Raising a lower bound for paired electrons, a few operators at a time: 6 electrons in 6 orbitals of [H₃C···H···CN]⁺ with H1 1.12 Å from C2 and 1.76 Å from C6

The reacting complex [H₃C···H···CN]⁺, with H1 1.12 Å from C2 and 1.76 Å from C6, in a straight line. Its heavy atoms lie along y. Bond lengths in Å: C6–N 1.14. We keep 6 electrons in 6 localized RHF/cc-pVDZ orbitals, and freeze the other 16. Filled in the mean field: 1 = σ(C2–H1–C6), 2 = πx(C6–N), 3 = πz(C6–N). Empty: 4 = πx*(C6–N), 5 = πz*(C6–N), 6 = σ*(H1–C6).

We keep only the states in which every orbital is empty or holds a pair (seniority zero), so that each orbital is a pseudospin. Let b_p remove the pair from orbital p, and n_p = b_p†b_p. Operators on different orbitals commute, b_p b_p = 0 and b_p b_p† = 1 − n_p. Then H = Σ ε_p n_p + Σ_(p<q) [V_pq n_p n_q + K_pq (b_p†b_q + b_q†b_p)], where ε is the energy of a pair, V the repulsion of two pairs and K the exchange integral. It is defined by these rounded values, in millihartree, and any others are zero.
ε1 = −4522, ε2 = −5148, ε3 = −5148, ε4 = −4373, ε5 = −4373, ε6 = −4415
V12 = 1031, V13 = 1031, V14 = 1084, V15 = 1084, V16 = 1629, V23 = 1980, V24 = 1849, V25 = 1979, V26 = 1612, V34 = 1979, V35 = 1849, V36 = 1612, V45 = 2025, V46 = 1691, V56 = 1691
K12 = 6, K13 = 6, K14 = 11, K15 = 11, K16 = 131, K23 = 22, K24 = 160, K25 = 16, K26 = 15, K34 = 16, K35 = 160, K36 = 15, K45 = 22, K46 = 27, K56 = 27

E₀ is the lowest energy of this H for 3 pairs. Leaving out states can only raise the energy, so a lower bound for this H is not one for the whole active space. ⟨H⟩ is linear in the moments, the expectation values of normal-ordered products. As H is real, we can take the state to be real, so that a product and its adjoint have the same moment. Minimizing ⟨H⟩ over all values of the moments that meet a chosen set of necessary conditions is a semidefinite program, and gives a lower bound (the moment or sum-of-squares hierarchy, or bootstrap).

The conditions that we impose are:
- Products of occupations have the moments of some probability distribution over determinants with 3 pairs. Any other moment has the box bounds ±0.5.
- The square O†O has ⟨O†O⟩ ≥ 0 for every real combination O of the operators in a chosen basis, so that their moment matrix ⟨A†B⟩ is positive semidefinite. The basis can hold products of b, b† and n on up to two orbitals. The matrix has a block for each change in the number of pairs: b (with nb), b† (with nb†), b†b (with 1, n and nn), bb and b†b†. A moment enters the program when it first appears in H or in a condition, so a larger basis can bring new unknowns. So we test a candidate on the known part of its matrix, leaving out the operators whose products with it are new moments.

This H is small enough to diagonalize, so we do that first. To make a trial state, we take the main kets of the exact lowest state, and optimize and round their amplitudes. This trial state, which we don't normalize, gives an upper bound. Its kets list the orbitals that hold a pair.
ψ = 50|1 2 3⟩ − 9|1 3 4⟩ − 9|1 2 5⟩ − 5|2 3 6⟩ + 2|1 4 5⟩ + |3 4 6⟩ + |2 5 6⟩
Its energy is U ≈ −10848.851, and its correlation energy, counted from its first ket, is 73. The orbitals hold 1.98, 1.94, 1.94, 0.06, 0.06 and 0.02 electrons. By the gap we mean U minus the lower bound, and by a gain or loss a rise or fall of the lower bound. We also use E₀ to judge our progress and decide when to stop.

We start with these operators in the basis:
Block b: b1, b2, b3, b4, b5, b6
The bound is then −10884.2.

At each step we look for single operators or small groups that would rule out the current minimizer, and shortlist them, mainly by cheap estimates that use ψ. We try each candidate by solving again, and keep the one that raises the bound most per operator. Those that we show or work through are picked afterwards: the winner, and a sample that favours large gains and violations. Choices are made before rounding, and ties or very near ties are broken arbitrarily. Gains, losses and computed bounds follow from the rounded gaps, so a very small gain or loss shows as zero. Moments, matrix entries, weights and other diagnostics are each rounded from unrounded values, so they can disagree in the last digits, or show as zero when small. Numbers are computed in floating point unless they are called proved. Proved bounds are rounded outwards, and the windows between them come from the printed numbers, as do percentages. By the minimizer we mean the optimal moments, taken near their analytic centre if they aren't unique.

The dual solution is a certificate: it writes ⟨H⟩ as the bound plus nonnegative terms, such as weighted squares. A term's slack is its value in ψ, so the slacks add up to the gap and show where the bound, or ψ, falls short. In a tight certificate, an operator's square can therefore have a large weight only if the operator nearly annihilates ψ. A certificate's split into squares isn't unique, so squares that we quote in different places can come from different splits.

Step 1. The gap is 35.3. We try 21 candidates, and show 11.
(a) The minimizer has ⟨b2†b3⟩ = −0.5 (0.00 in ψ; coefficient 44 in ⟨H⟩, counting every term with this moment), ⟨b1†b2⟩ = −0.48 (0.00 in ψ; coefficient 12 in ⟨H⟩), ⟨b1†b3⟩ = −0.48 (0.00 in ψ; coefficient 12 in ⟨H⟩), ⟨n1⟩ = 1, ⟨n2⟩ = 0.95 and ⟨n3⟩ = 0.95. For O = b1† + b2† + b3†,
⟨O†O⟩ = [1 − ⟨n1⟩] + [1 − ⟨n2⟩] + [1 − ⟨n3⟩] + 2⟨b1†b2⟩ + 2⟨b1†b3⟩ + 2⟨b2†b3⟩ = 0.00 + 0.05 + 0.05 − 0.96 − 0.96 − 1.00 = −2.82, against 0.07 in ψ.
Adding b1†, b2† and b3† gains 18.6.
(b) The minimizer has ⟨n2n3⟩ = 0.91. For O = b3 − 0.9 n2b3 + 0.5 b2,
⟨O†O⟩ = ⟨n3⟩ + 0.81⟨n2n3⟩ + 0.25⟨n2⟩ − 1.8⟨n2n3⟩ + ⟨b2†b3⟩ = 0.95 + 0.74 + 0.24 − 1.64 − 0.50 = −0.21, against 0.28 in ψ.
Adding n2b3 would bring in 4 new moments. It gains 8.6.
(c) For O = n2b3† + n3b2†,
⟨O†O⟩ = [⟨n2⟩ − ⟨n2n3⟩] + [⟨n3⟩ − ⟨n2n3⟩] + 2⟨b2†b3⟩ = 0.04 + 0.04 − 1.00 = −0.92, against 0.061 in ψ.
Adding n2b3† and n3b2† gains 14.2.
Gains from other candidates: the constant, n2 and b3†b2 → 14.2; b3†b2 and n3 → 8.1; n1b2 → 2.1; n1b3 → 2.1; n2b1 → 1.3; n3b2 → 8.6; b2† and b3† → 14.2; b3† and n3b2† → 14.2.
We keep n2b3. To see why n2b3 and b3 go together, note that n2b3|1 2 3⟩ = b3|1 2 3⟩. So this ket of ψ is annihilated by n2b3 − b3. Its square averages to 0.030 in ψ, against 0.94 for n2b3 alone. The new certificate has n2b3 in the square of b3 − 0.98 n2b3 + 0.28 b2 + 0.04 b1, with weight 56.

If a square averages to −v at the minimizer, forcing it up to zero should raise the bound by about kv²/2, where k is its stiffness. A new operator often gains more than that, since it allows other squares too. One extra solve gives the stiffness of every square: 1/k = gᵀ(∇²Φ)⁻¹g, where g is the gradient of that average with respect to the independent moments, and Φ = −μ Σ log det is the interior-point solver's barrier, summed over the blocks and scalar inequalities, at the central path's point with μ = gap/200. These estimates can be a poor guide, so we leave them out at steps where box bounds account for much of the gap, and out of a step's table, or its set of worked examples, if that has an estimate far above the gap.

Step 2. The gap is 26.65. We try 23 candidates, and show 9.
(a) The minimizer has ⟨n2b1†b3⟩ = −0.5 (0.00 in ψ; coefficient 0 in ⟨H⟩), ⟨b1†b2⟩ = −0.5 (0.00 in ψ; coefficient 12 in ⟨H⟩), ⟨n2⟩ = 0.93, ⟨n1n2⟩ = 0.93, ⟨n2n3⟩ = 0.89 and ⟨b2†b3⟩ = −0.25. For O = b1†b2 + 0.9 b3†b2 + 0.4,
⟨O†O⟩ = [⟨n2⟩ − ⟨n1n2⟩] + 0.81[⟨n2⟩ − ⟨n2n3⟩] + 0.16 + 1.8⟨n2b1†b3⟩ + 0.8⟨b1†b2⟩ + 0.72⟨b2†b3⟩ = 0.00 + 0.03 + 0.16 − 0.90 − 0.40 − 0.18 = −1.29, against 0.19 in ψ.
Adding the constant, b1†b2 and b3†b2 would give the enlarged matrix the lowest eigenvalue −0.65, whose eigenvector's square has stiffness 83, which suggests a gain of 18. They gain 4.25.
(b) The minimizer has ⟨n3n5⟩ = 0.049 (0.00 in ψ), ⟨b3†b5⟩ = −0.22 (−0.18 in ψ; coefficient 320 in ⟨H⟩), ⟨n3⟩ = 0.96 and ⟨n5⟩ = 0.049. For O = b5 − 0.6 n3b5 + 0.2 b3,
⟨O†O⟩ = ⟨n5⟩ + 0.36⟨n3n5⟩ + 0.04⟨n3⟩ − 1.2⟨n3n5⟩ + 0.4⟨b3†b5⟩ = 0.049 + 0.018 + 0.038 − 0.059 − 0.088 = −0.042, against 0.0004 in ψ.
Adding n3b5 would bring in 4 new moments, and give eigenvalue −0.030 and stiffness 21000, so we expect 9.5. It gains 7.87.
Gains from other candidates: n2b4 → 2.89; n2b5 → 7.78; n3b1 → 1.79; b2†, n2b1† and n2b3† → 8.92; b2† and n2b3† → 5.51; n2b3† and n3b2† → 5.51; b2b3 and b2b5 → 7.78.
We keep n3b5.

Step 3. The gap is 18.78. We try 24 candidates, and show 8.
Terms with most slack, taking at most one from each block: the square of b3 + 0.93 b4 − 0.91 n2b3 + 0.76 b6 + … with weight 104 has 6.8; 397⟨n2n3n6⟩ has 3.7; 4.7(0.5 + ⟨n2b1†b3⟩) has 2.3.
The off-diagonal moments that lower the minimizer's energy most, relative to ψ, are ⟨b2†b4⟩ = −0.208 (−0.176 in ψ; coefficient 320 in ⟨H⟩), ⟨b1†b6⟩ = −0.14 (−0.10 in ψ; coefficient 262 in ⟨H⟩), ⟨b1†b2⟩ = −0.5 (0.00 in ψ; coefficient 12 in ⟨H⟩) and ⟨b2†b3⟩ = −0.14 (0.00 in ψ; coefficient 44 in ⟨H⟩).
The minimizer has ⟨n2b1†b3⟩ = −0.5 (0.00 in ψ; coefficient 0 in ⟨H⟩), ⟨n1⟩ = 1, ⟨n1n3⟩ = 0.93 and ⟨n2n3⟩ = 0.91. For O = b1 − 0.9 n3b1 + 0.5 n2b3,
⟨O†O⟩ = ⟨n1⟩ + 0.81⟨n1n3⟩ + 0.25⟨n2n3⟩ − 1.8⟨n1n3⟩ + ⟨n2b1†b3⟩ = 1.000 + 0.753 + 0.228 − 1.674 − 0.500 = −0.193, against 0.28 in ψ.
Adding n3b1 would bring in the new moments ⟨n3b1†b2⟩, ⟨n3b1†b4⟩ and ⟨n3b1†b6⟩, and give eigenvalue −0.093 and stiffness 640, so we expect 2.8. It gains 1.41.
Other candidates:
add | lowest eigenvector of the enlarged matrix | eigenvalue −v | eigenvector's square in ψ | k | kv²/2 | gain
b1†b2, b3†b2 | 0.7 b1†b2 + 0.7 b3†b2 | −0.46 | 0.019 | 140 | 15 | 2.36
n1b2 | 0.7 b2 − 0.6 n1b2 + 0.4 b1 + 0.2 n2b3 | −0.15 | 0.18 | 480 | 5.4 | 1.83
n1b3 | 0.7 n1b3 − 0.5 n2b3 − 0.4 b3 − 0.3 b1 + … | −0.14 | 0.14 | 400 | 3.9 | 2.05
n1b6 | 0.8 b6 − 0.5 n1b6 + 0.1 b1 | −0.011 | 0.0009 | 68000 | 4.1 | 5.49
n2b1 | 0.7 b1 − 0.6 n2b1 + 0.3 b2 + 0.03 b3 + … | −0.11 | 0.13 | 620 | 3.8 | 1.33
b2†, n2b1†, n2b3† | 0.7 n2b1† + 0.5 b2† + 0.5 n2b3† | −0.75 | 0.021 | 130 | 37 | 6.83
n1b2†, n2b1† | 0.7 n2b1† + 0.7 n1b2† | −0.49 | 0.020 | 130 | 16 | 1.84
We keep n1b6.

In tables, O combines the new operators, and perhaps some already in the basis, so that its square has a negative average at the minimizer.

Step 4. The gap is 13.29. We try 21 candidates, and show 8.
Terms with most slack: the square of b3 − 0.94 n2b3 + 0.72 b4 + 0.3 b6 + … with weight 135 has 6.8; 5.5(0.5 + ⟨n2b1†b3⟩) has 2.7; 4.4(0.5 + ⟨b1†b2⟩) has 2.2.
Off the diagonal, the energy is lowered most by ⟨b2†b4⟩ = −0.209 (−0.176 in ψ; coefficient 320 in ⟨H⟩), ⟨b1†b2⟩ = −0.5 (0.00 in ψ; coefficient 12 in ⟨H⟩), ⟨b1†b3⟩ = −0.45 (0.00 in ψ; coefficient 12 in ⟨H⟩) and ⟨b2†b3⟩ = −0.11 (0.00 in ψ; coefficient 44 in ⟨H⟩).
The minimizer has ⟨b1†b2⟩ = −0.5 (0.00 in ψ; coefficient 12 in ⟨H⟩), ⟨n1⟩ = 0.99, ⟨n2⟩ = 0.99 and ⟨n1n2⟩ = 0.98. For O = b2 − 0.9 n1b2 + 0.5 b1,
⟨O†O⟩ = ⟨n2⟩ + 0.81⟨n1n2⟩ + 0.25⟨n1⟩ − 1.8⟨n1n2⟩ + ⟨b1†b2⟩ = 0.99 + 0.79 + 0.25 − 1.76 − 0.50 = −0.23, against 0.27 in ψ.
Adding n1b2 would bring in 4 new moments. It gains 1.86.
Other candidates:
add | O | ⟨O†O⟩ | in ψ | gain
b1†b2, b3†b2 | b1†b2 + 0.9 b3†b2 | −0.84 | 0.034 | 2.62
n1b3 | n2b3 − 0.9 n1b3 + 0.5 b1 | −0.22 | 0.29 | 2.05
n2b1 | b1 − 0.9 n2b1 + 0.5 b2 | −0.23 | 0.28 | 1.71
n2b4 | b4 − 0.6 n2b4 + 0.2 b2 | −0.027 | 0.0004 | 1.16
n3b2 | b3 − n2b3 + 0.8 b2 − 0.8 n3b2 | −0.12 | 0.050 | 1.48
b2†, n2b1†, n2b3† | n2b1† + 0.8 b2† + 0.7 n2b3† | −1.6 | 0.05 | 6.44
n3b1†, n2b3† | n3b1† + 0.9 n2b3† | −0.84 | 0.034 | 2.62
We keep b2†, n2b1† and n2b3†.

Step 5. The gap is 6.85. We try 29 candidates, and show 10.
Terms with most slack: the square of b2† + 0.19 n2b3† + 0.04 n2b1† with weight 76 has 2.5; the square of b4 + 0.52 b3 − 0.44 n2b3 + 0.43 b6 + … with weight 211 has 2.4.
(a) The minimizer has ⟨n2⟩ = 0.997 (0.968 in ψ), ⟨b2†b4⟩ = −0.22 (−0.18 in ψ; coefficient 320 in ⟨H⟩) and ⟨n2n4⟩ = 0.05. For O = b2† + 0.2 n2b4†,
⟨O†O⟩ = [1 − ⟨n2⟩] + 0.04[⟨n2⟩ − ⟨n2n4⟩] + 0.4⟨b2†b4⟩ = 0.003 + 0.038 − 0.088 = −0.047, against 0.0004 in ψ.
Adding n2b4† would bring in the new moment ⟨n2b1†b4⟩, and give eigenvalue −0.048 and stiffness 6900, so we expect 7.9, except that a gain can't exceed the gap. It gains 4.62.
(b) The minimizer has ⟨n2n4⟩ = 0.047 (0.00 in ψ) and ⟨n4⟩ = 0.049. For O = b2† + n4b2† + 0.4 n2b4†,
⟨O†O⟩ = [1 − ⟨n2⟩] + [⟨n4⟩ − ⟨n2n4⟩] + 0.16[⟨n2⟩ − ⟨n2n4⟩] + 2[⟨n4⟩ − ⟨n2n4⟩] + 1.6⟨b2†b4⟩ = 0.003 + 0.002 + 0.152 + 0.004 − 0.352 = −0.191, against 0.002 in ψ.
Adding n2b4† and n4b2† would bring in the new moments ⟨n2b1†b4⟩, ⟨n4b1†b2⟩ and ⟨n4b2†b3⟩, and give eigenvalue −0.088 and stiffness 1700, so we expect 6.6. They gain 4.62, and separately they gain 4.62 and 0.00.
(c) For O = b2†b4 + 0.2 n2,
⟨O†O⟩ = [⟨n4⟩ − ⟨n2n4⟩] + 0.04⟨n2⟩ + 0.4⟨b2†b4⟩ = 0.002 + 0.040 − 0.088 = −0.046, against 0.0004 in ψ.
Adding n2 and b2†b4 would give eigenvalue −0.044 and stiffness 6700, so we expect 6.5. They gain 3.69.
Gains from other candidates: the constant and b2†b4 → 3.54; b4†b2 and n4 → 0.58; n2b4 → 3.69; n3b1 → 0.12; b4† → 4.62; n3b5† → 0.12; b2†b3† and b2†b4† → 0.29.
We keep n2b4†. Note that b2†|1 3 4⟩ = n2b4†|1 2 3⟩. These kets have amplitudes −9 and 50 in ψ, so they cancel in b2† + 0.18 n2b4†. Its square averages to 0.00007 in ψ, against 0.032 for b2† alone. The new certificate has n2b4† in the square of b2† + 0.19 n2b4† + 0.13 n2b3†, with weight 114.

Step 6. The gap is 2.230. We try 24 candidates, and show 10.
Terms with most slack: the square of b4 + 0.78 b5 + 0.74 b6 + 0.46 b3 + … with weight 119 has 1.2.
(a) The minimizer has ⟨b1†b3⟩ = −0.20 (0.00 in ψ; coefficient 12 in ⟨H⟩), ⟨n1⟩ = 0.99, ⟨n3⟩ = 0.97 and ⟨n1n3⟩ = 0.96. For O = n1b3† + 0.7 b1† + 0.7 n3b1†,
⟨O†O⟩ = [⟨n1⟩ − ⟨n1n3⟩] + 0.49[1 − ⟨n1⟩] + 0.49[⟨n3⟩ − ⟨n1n3⟩] + 2.8⟨b1†b3⟩ + 0.98[⟨n3⟩ − ⟨n1n3⟩] = 0.03 + 0.00 + 0.00 − 0.56 + 0.01 = −0.52, against 0.051 in ψ.
Adding b1†, n1b3† and n3b1† would bring in 4 new moments. They gain 0.996, though none of them helps alone.
(b) The minimizer has ⟨n2⟩ = 0.96, ⟨n1n2⟩ = 0.95, ⟨n2n3⟩ = 0.93 and ⟨n2b1†b3⟩ = −0.01. For O = b1†b2† + b2†b3†,
⟨O†O⟩ = [1 − ⟨n1⟩ − ⟨n2⟩ + ⟨n1n2⟩] + [1 − ⟨n2⟩ − ⟨n3⟩ + ⟨n2n3⟩] + 2[⟨b1†b3⟩ − ⟨n2b1†b3⟩] = 0.00 + 0.00 − 0.38 = −0.38, against 0.002 in ψ.
Adding b1†b2† and b2†b3† gains 0.996.
(c) For O = b2†b1 + b2†b3,
⟨O†O⟩ = [⟨n1⟩ − ⟨n1n2⟩] + [⟨n3⟩ − ⟨n2n3⟩] + 2[⟨b1†b3⟩ − ⟨n2b1†b3⟩] = 0.04 + 0.04 − 0.38 = −0.30, against 0.062 in ψ.
Adding b2†b1 and b2†b3 gains 0.808.
Gains from other candidates: n2b1 → 0.870; n2b4 → 0.051; n3b1 → 0.810; b1† and b3† → 0.996; b1† and n1b3† → 0.996; n1b3† and n3b1† → 0.996; n4b1† → 0.041.
We keep n2b1. Note that n2b1|1 2 3⟩ = b1|1 2 3⟩. So this ket of ψ is annihilated by n2b1 − b1. Its square averages to 0.032 in ψ, against 1.0 for n2b1 alone. The new certificate has n2b1 in the square of b3 + b1 − n2b1 − 0.99 n2b3 + …, with weight 2.8.

Step 7. The gap is 1.360. We try 27 candidates, and show 8.
Slack in each block or other part of the certificate, leaving out any that rounds to zero: determinants 0.10, b 1.09, b† 0.17.
(a) The minimizer has ⟨b1†b3⟩ = −0.053 (0.00 in ψ; coefficient 12 in ⟨H⟩), ⟨n3⟩ = 0.966 and ⟨n1n3⟩ = 0.956. For O = n3b1† + 0.8 b3†,
⟨O†O⟩ = [⟨n3⟩ − ⟨n1n3⟩] + 0.64[1 − ⟨n3⟩] + 1.6⟨b1†b3⟩ = 0.010 + 0.022 − 0.085 = −0.053, against 0.030 in ψ.
Adding b3† and n3b1† would bring in the new moments ⟨n3b1†b2⟩ and ⟨n2n3b1†b4⟩, and give eigenvalue −0.033 and stiffness 2000, so we expect 1.1. They gain 0.188, though neither helps alone.
(b) The minimizer has ⟨n3n5⟩ = 0.00, ⟨b3†b5⟩ = −0.18 and ⟨n3b1†b5⟩ = −0.01. For O = b3† + 0.9 n3b1† + 0.2 n3b5†,
⟨O†O⟩ = [1 − ⟨n3⟩] + 0.81[⟨n3⟩ − ⟨n1n3⟩] + 0.04[⟨n3⟩ − ⟨n3n5⟩] + 1.8⟨b1†b3⟩ + 0.4⟨b3†b5⟩ + 0.36⟨n3b1†b5⟩ = 0.034 + 0.008 + 0.039 − 0.095 − 0.072 − 0.004 = −0.090, against 0.0082 in ψ.
Adding b3†, n3b1† and n3b5† would bring in the new moments ⟨n3b1†b2⟩, ⟨n2n3b1†b4⟩ and ⟨n2n3b4†b5⟩, and give eigenvalue −0.054 and stiffness 960, so we expect 1.4, except that a gain can't exceed the gap. They gain 0.334, and separately they gain 0.000, 0.000 and 0.080.
(c) The minimizer has ⟨n1⟩ = 0.990. For O = b1† + 0.8 n1b3†,
⟨O†O⟩ = [1 − ⟨n1⟩] + 0.64[⟨n1⟩ − ⟨n1n3⟩] + 1.6⟨b1†b3⟩ = 0.010 + 0.022 − 0.085 = −0.053, against 0.030 in ψ.
Adding b1† and n1b3† would bring in the new moments ⟨n1b2†b3⟩ and ⟨n1n2b3†b4⟩, and give eigenvalue −0.033 and stiffness 2000, so we expect 1.1. They gain 0.188, though neither helps alone.
Gains from other candidates: b1†b2, b3†b2 and b5†b2 → 0.083; n1b3 → 0.102; n1b3† and n3b1† → 0.188; n2b5† → 0.089; b1†b2† and b2†b3† → 0.188.
We keep b3†, n3b1† and n3b5†. Note that b3†|1 2 5⟩ = n3b5†|1 2 3⟩. These kets have amplitudes −9 and 50 in ψ, so they cancel in b3† + 0.18 n3b5†. Its square averages to 0.00007 in ψ, against 0.032 for b3† alone. The new certificate has n3b5† in the square of b3† − 0.37 n2b3† + 0.12 n3b5† + 0.07 b2† + …, with weight 78.

Step 8. The gap is 1.026. We try 31 candidates, and show 6.
Terms with most slack: the square of b5 + 0.88 b6 + 0.77 b4 + 0.2 b3 + … with weight 340 has 0.68.
(a) The minimizer has ⟨n2n3b4†b5⟩ = 0.18 (0.00 in ψ; coefficient 0 in ⟨H⟩). For A = b3†, B = b4†, C = n2b4† and D = n3b5†,
⟨A†A⟩ = 1 − ⟨n3⟩ = 0.034
⟨A†B⟩ = ⟨b3†b4⟩ = −0.013, ⟨B†B⟩ = 1 − ⟨n4⟩ = 0.966
⟨A†C⟩ = ⟨n2b3†b4⟩ = −0.012, ⟨B†C⟩ = ⟨n2⟩ − ⟨n2n4⟩ = 0.966, ⟨C†C⟩ = ⟨n2⟩ − ⟨n2n4⟩ = 0.966
⟨A†D⟩ = ⟨b3†b5⟩ = −0.179, ⟨B†D⟩ = ⟨n3b4†b5⟩ = 0.004, ⟨C†D⟩ = ⟨n2n3b4†b5⟩ = 0.178, ⟨D†D⟩ = ⟨n3⟩ − ⟨n3n5⟩ = 0.97
So O = A + B − C + 0.4D has ⟨O†O⟩ = −0.10, against 0.046 in ψ.
Adding b4† would bring in the new moment ⟨n3b1†b4⟩, and give eigenvalue −0.038 and stiffness 200, so we expect 0.14. It gains 0.130.
(b) The minimizer has ⟨n2n3b4†b5⟩ = 0.18 (0.00 in ψ; coefficient 0 in ⟨H⟩), ⟨n2n5⟩ = 0.03 and ⟨n3n4⟩ = 0.03. For O = n2b5 − n3b4,
⟨O†O⟩ = ⟨n2n5⟩ + ⟨n3n4⟩ − 2⟨n2n3b4†b5⟩ = 0.03 + 0.03 − 0.36 = −0.30, against 0.061 in ψ.
Adding n2b5 and n3b4 would bring in 7 new moments, and give eigenvalue −0.16 and stiffness 14, so we expect 0.18. They gain 0.211, and separately they gain 0.029 and 0.000.
(c) The minimizer has ⟨n2n4⟩ = 0.00 and ⟨n3n5⟩ = 0.00. For O = n2b4 − n3b5,
⟨O†O⟩ = ⟨n2n4⟩ + ⟨n3n5⟩ − 2⟨n2n3b4†b5⟩ = 0.00 + 0.00 − 0.36 = −0.36, against 0 in ψ.
Adding n2b4 would bring in the new moments ⟨n2b4†b5⟩, ⟨n2b4†b6⟩ and ⟨n1n2b4†b6⟩, and give eigenvalue −0.18 and stiffness 14, so we expect 0.23. It gains 0.157.
Gains from other candidates: n3, b4†b5 and n2n3 → 0.083; n3, b5†b4 and n2n3 → 0.083; n3b4† → 0.111.
We keep n2b4. The new certificate has n2b4 in the square of n2b4 − 0.54 b4 − 0.1 b2 + …, with weight 1546.

With 12 operators added, the bound is −10849.720 and the gap is 0.869. We stop here, because little is left to gain in this way.

Gains from completing one block: b†b → 0.269; b → 0.236; b† → 0.268; bb → 0.000; b†b† → 0.188.
Putting every allowed operator into the basis would leave a gap of 0.600.

To see which of the first 7 choices still matter, we take each out of the final basis in turn:
operators | gain when added | loss if removed now
n2b3 | 8.6 | 0.094
n3b5 | 7.87 | 0.336
n1b6 | 5.49 | 4.13
b2†, n2b1†, n2b3† | 6.44 | 7.35
n2b4† | 4.62 | 0.335
n2b1 | 0.870 | 0.000
b3†, n3b1†, n3b5† | 0.334 | 0.488

For a proof in whole numbers, we take the conditions that we chose, and leave out operators or split blocks wherever that loses little. We then search for whole numbers near their sum-of-squares certificate for 20⟨H⟩, by lattice reduction and simulated annealing, having found nothing good enough for 10⟨H⟩. Each Gram matrix Z below is given by its lower triangle. It is positive semidefinite, since in Gaussian elimination every pivot is positive, and so Σ Z_AB ⟨A†B⟩ ≥ 0.

b6: 25618
b5: 540 16431
b4: 540 440 16344
n1b6: −9950 0 0 10711
n2b4: 0 0 −4867 0 5804
n3b5: 0 −4899 0 0 −12 4872
b2: 300 320 3050 0 −903 −64 575
b3: 300 3034 320 0 −58 −888 106 570
b1: 2620 220 220 −989 −11 −11 64 64 272
n2b3: 0 37 −72 0 67 −10 −13 2 0 5
Pivots: 25618, 16420, 16321, 6841, 4352, 3409, 0.13, 3.7, 0.02, 0.001

b3†: 1356
b2†: 430 805
n2b3†: −464 −96 275
n2b1†: 17 56 −18 179
n3b1†: 56 0 1 −168 178
n2b4†: 81 150 −18 11 0 28
n3b5†: 166 64 −37 0 11 12 24
Pivots: 1356, 669, 112, 173, 15, 0.03, 0.05

Subtract the averages of all these from 20⟨H⟩. For example, these coefficients of 20⟨H⟩ split as follows:
⟨b1†b2⟩: 240 = 128 (b) + 112 (b†)
⟨b1†b3⟩: 240 = 128 (b) + 112 (b†)
⟨b1†b6⟩: 5240 = 5240 (b)
⟨b2†b4⟩: 6400 = 6100 (b) + 300 (b†)
⟨b3†b5⟩: 6400 = 6068 (b) + 332 (b†)
The part of the remainder that has only occupations is −2161 − 90712⟨n1⟩ − 102284⟨n2⟩ − 102376⟨n3⟩ − 103804⟨n4⟩ − 103891⟨n5⟩ − 113918⟨n6⟩ + 20799⟨n1n2⟩ + 20798⟨n1n3⟩ + 21680⟨n1n4⟩ + 21680⟨n1n5⟩ + 41769⟨n1n6⟩ + 39274⟨n2n3⟩ + 40938⟨n2n4⟩ + 39580⟨n2n5⟩ + 32240⟨n2n6⟩ + 39580⟨n3n4⟩ + 41930⟨n3n5⟩ + 32240⟨n3n6⟩ + 40500⟨n4n5⟩ + 33820⟨n4n6⟩ + 33820⟨n5n6⟩ − 336⟨n1n2n3⟩.
Its lowest values on determinants are −216998 on n1n2n3, −216995 on n1n3n4, −216989 on n1n2n5, −216985 on n2n3n6, −216708 on n1n4n5 and −216619 on n3n4n6.
Every other moment cancels.
So E₀ ≥ −216998/20. The computed bound was −10849.720, so this shorter proof gives up 0.180.

With the trial state, we have proved −10849.900 ≤ E₀ ≤ −10848.851, a window of 1.049, or 1.4% of ψ's correlation energy. Our earlier diagonalization gave E₀ ≈ −10849.452, so the lower bound is off by 0.448 and the upper by 0.601.